Bounds along a uniform stretch of Be₃¹⁰⁺ (line)

Two electrons move in the continuum around fixed nuclei: Be(1), Be(2) and Be(3) lie on a line in that order, with spacing R. In atomic units Ĥ = h₁ + h₂ + 1/r₁₂ + 40/R, with h = −∇²/2 − 4/r_Be(1) − 4/r_Be(2) − 4/r_Be(3), and the last term of Ĥ is the Coulomb energy among the centres. The point group is D∞h, of whose rotations about the z axis only multiples of 45° are used to sort the states. Enclose the lowest singlet and triplet at R = 0.4, 0.8 and 1.25, and the two-electron levels between those sizes.

Bounds are rounded outwards (lower ones down, upper ones up), with a²L rounded down and the tangents' coefficients up. Gaps come from the printed numbers.

Certified lower bounds on the lowest few levels of h are:

R | 1σg | 1σu | 2σg | 1πu
0.4 | −27.785 | −20.083 | −12.546 | −12.856
0.8 | −18.443 | −15.585 | −13.848 | −9.567
1.25 | −14.496 | −12.897 | −12.670 | −7.556

The electrons' repulsion is positive, so filling those levels gives a lower bound, called bare. Bazley's bound restores part of the repulsion, by the Cauchy–Schwarz inequality 1/r₁₂ ≥ (Q r₁₂ Q)⁻¹ on a set Q of orbital pairs. Correlated Gaussians give the upper bound. If that lies below Bazley's bound ρ on the next level of the same symmetry (or a later one, if several are treated together), their residual, weighted by the inverse kinetic energy, gives a third lower bound (Temple and Lehmann). The lowest singlet has no node and so is totally symmetric, while for other spins the lower bounds are taken over every symmetry and Gaussians are tried in the likeliest. The leading configurations' weights are uncertified. These first tables omit the Coulomb energy among the centres, and give in brackets the gap to the upper bound as a share of the trial function's mean electron repulsion W.

R | lowest singlet found | W | bare | Bazley | ρ | best enclosure
0.4 | ¹Σg⁺ (1σg)² over 99% | 2.714 | −55.570 | −52.914 (6.3%) | −38.64 | [−52.7428230, −52.7428105] (0.00046%)
0.8 | ¹Σg⁺ (1σg)² 97% | 1.822 | −36.886 | −34.997 (6.6%) | −30.75 | [−34.8759296, −34.8758756] (0.0030%)
1.25 | ¹Σg⁺ (1σg)² 76%, 1σg 2σg 22% | 1.377 | −28.992 | −27.230 (6.6%) | −25.942 | [−27.139583, −27.139361] (0.016%)

R | lowest triplet found | W | bare | Bazley | ρ | best enclosure
0.4 | ³Σu⁺ 1σg 1σu over 99% | 1.655 | −47.868 | −46.209 (1.6%) | −34.77 | [−46.1831537, −46.1831380] (0.00095%)
0.8 | ³Σu⁺ 1σg 1σu over 99% | 1.040 | −34.028 | −32.971 (2.0%) | −28.574 | [−32.9502907, −32.9502453] (0.0044%)
1.25 | ³Σu⁺ 1σg 1σu 99% | 0.761 | −27.393 | −26.617 (1.0%) | −25.099 | [−26.609143, −26.609025] (0.016%)

R | triplet − singlet with Bazley's bounds | with the best
0.4 | [6.5338105, 6.7308620] | [6.5596568, 6.5596850]
0.8 | [1.9048756, 2.0467547] | [1.9255849, 1.9256843]
1.25 | [0.522361, 0.620975] | [0.530218, 0.530558]

Scaling lengths by R turns R²Ĥ into a kinetic energy plus R times a fixed potential, so for the total energy R²E is concave. At each size a, adding the centres' unrounded energy gives totals L ≤ E ≤ U. Chords of a²L bound R²E from below, and the trial function, of kinetic energy T, gives the tangent a²T + a(U − T)R from above. U is raised by 0.0001, which covers the rounding of T for R ≥ a/2.

a | singlet [L, U] | T | a²L | tangent | halfway to the next size
0.4 | [47.2571, 47.2573] | 22.3643 | 7.5611 | 3.5783 + 9.9572R | E(0.6) ∈ [23.9, 26.5]
0.8 | [15.1240, 15.1243] | 14.0774 | 9.6793 | 9.0096 + 0.8376R | E(1.025) ∈ [8.2, 9.4]
1.25 | [4.8604, 4.8608] | 13.3585 | 7.5943 | 20.8727 − 10.6221R | —

a | triplet [L, U] | T | a²L | tangent | halfway to the next size
0.4 | [53.8168, 53.8170] | 26.0154 | 8.6106 | 4.1625 + 11.1207R | E(0.6) ∈ [27.1, 30.0]
0.8 | [17.0497, 17.0499] | 16.1615 | 10.9118 | 10.3434 + 0.7108R | E(1.025) ∈ [9.2, 10.6]
1.25 | [5.3908, 5.3911] | 15.2346 | 8.4231 | 23.8041 − 12.3043R | —